Extended Bose–Hubbard model on the square lattice at filling 1/3

Each site of the infinite square lattice holds any number of bosons, n = b†b. A site has 4 neighbours.
H = −Σ_⟨ij⟩ K_ij + 4 Σ_⟨ij⟩ n_i n_j + Σ u_i, with K_ij = b_i†b_j + h.c. and u = 10n(n − 1).
Bound e, the lowest energy per site at mean density ⟨n⟩ = 1/3.

Bounds and percentage ranges are rounded outwards (lower ends down, upper ends up). Gaps and other percentages come from the printed numbers.

Anderson's bound writes H as a sum of overlapping cluster Hamiltonians h, each at least its lowest level. A chemical potential handles the density: replacing u by v = u + 4n shifts e by 4/3. Each h conserves N = Σ n, so small N can be diagonalized (levels at or near the minimum are rounded down, to certified floors). For the tail of large N, h is bounded by a sum of one-site floors, since ±K_ij ≤ n_i + n_j, and n_i n_j ≥ 0.
A bond has h = −K₁₂ + 4n₁n₂ + ¼(v₁ + v₂). On |1, 1⟩, |2, 0⟩ (symmetrized) it is [6, −2; −2, 7]. For N = 0…2 the lowest levels are 0, −0.0001, 4.438. For whole n the floor is 2.5n² − 2.5n ≥ 0 on each end, so h ≥ 0 for all N. So e ≥ −4/3 + 2 × (−0.0001) ≥ −1.334.

For the star of bonds around a site, let h be 0.19u + 0.1n at the centre, plus the mean of 0.81u − 0.91n − 2K + 8n n_centre over its 4 neighbours. For N = 0…6 the lowest levels are 0, −1.077, −1.07, −1.048, −1.0802, 2.376, 6.198. For whole n the floor is 1.9n² − 3.8n ≥ 3n − 6 on the centre and 2.025n² − 2.7525n ≥ 3n − 3.7275 on each of 4 tips, so h ≥ 3N − 20.91, which is at least 0.09 from N = 7 on. The stars add up to H with u replaced by u − 0.81n, so e ≥ 0.27 − 1.0802 ≥ −0.811.

Trial states bound e from above. The best Gutzwiller product of one-site states that was found has probabilities P(0), P(1), … ≈ 0.395, 0.602, 0.003, <0.001, … with |⟨b⟩| = 0.54 on 1 of 2 sites, and 0.941, 0.059, <0.001, … with |⟨b⟩| = 0.24 on 1 of 2 sites. From its unrounded amplitudes, on-site energy 0.031, neighbours' interaction 0.288 and hopping −0.526 give e ≤ −0.207. Products of clusters of 2 sites, holding 1/4 of the bonds, give −0.262. Those of 4 sites, holding 1/2 of the bonds, give −0.332.

In the table, a cluster's bonds first have equal weights within a class, each with its share of its ends. Then each u, n, K_ij and n_i n_j gets its own weight. The chemical potential is optimized for every entry. Sectors up to the listed N are certified one by one, on symmetric states, which hold the lowest level by Perron–Frobenius. A double star is a bond and every bond that touches it. 'With all neighbours' adds every adjacent site, and all bonds among them. Gaps from the reweighted bounds to −0.332 are relative to T = 0.774, the size of the hopping energy in the cluster product.
clusters | sites | N ≤ | states in the largest sector | e ≥ (equal) | e ≥ (reweighted) | gap | seconds
bonds | 2 | 24 | 13 | −1.334 | −1.334 | 129% | 0.09
4-rings | 4 | 5 | 10 | −0.937 | −0.937 | 78% | 0.04
stars | 5 | 6 | 27 | −0.994 | −0.808 | 61% | 0.1
two 4-rings on one bond | 6 | 14 | 2976 | −0.898 | −0.807 | 61% | 2
double stars | 8 | 18 | 15464 | −0.845 | −0.714 | 49% | 6
bonds with all neighbours | 8 | 18 | 122914 | −0.780 | −0.689 | 46% | 88

Once averaged over the lattice's symmetries, a state has the same ⟨n⟩, ⟨u⟩ and ⟨K⟩ throughout each class, and reweighting exploits that. The optimum of the equally weighted bonds with all neighbours has these uncertified averages:
part | averages | its best share of the class's u or K
α: 2 sites of degree 4 | ⟨n⟩ = 0.26, ⟨u⟩ = 0.029 | 0.71
β: 2 sites of degree 1 | ⟨n⟩ = 0.39, ⟨u⟩ = 0.017 | 0.08
γ: 4 sites of degree 2 | ⟨n⟩ = 0.39, ⟨u⟩ = 0.024 | 0.21
1 bond α–α | ⟨K⟩ = 0.31 | 0.39
2 bonds α–β | ⟨K⟩ = 0.55 | 0.17
4 bonds α–γ | ⟨K⟩ = 0.44 | 0.43
2 bonds γ–γ | ⟨K⟩ = 0.71 | 0.01
After reweighting, ⟨u⟩ = 0.031 on sites and ⟨K⟩ = 0.48 on bonds. Leaving the weights of n, of u or of the bonds unoptimized gives −0.710, −0.697 or −0.769. With all weights free, also making equivalent sites agree on every P(n) up to n = 4 adds nothing visible. At the reweighted optimum (−0.689) the 8-site cluster has N = 2, 3 and 4 with weights 0.49, 0.36 and 0.15, and P(n) ≈ 0.668, 0.330, 0.002, <0.001, … on a site of degree 4, against 0.668, 0.330, 0.002, <0.001, … in the cluster product. Thus −0.689 ≤ e ≤ −0.332, and the Gutzwiller bound is too high by 16% to 63% of T.

With the hopping scaled by s, using reweighted two 4-rings on one bond:
s | e ≥ | Gutzwiller e ≤ | its largest |⟨b⟩|
1/4 | −0.134 | −0.010 | 0.48
1/2 | −0.317 | −0.043 | 0.49
3/4 | −0.546 | −0.104 | 0.51
5/4 | −1.087 | −0.386 | 0.58
3/2 | −1.379 | −0.665 | 0.54
2 | −1.985 | −1.250 | 0.55
As e is concave in s, the true hopping energy at s = 1 is at least (−1.985 + 0.332)/1 = −1.653 and at most (−0.332 + 0.134)/0.75 = −0.264.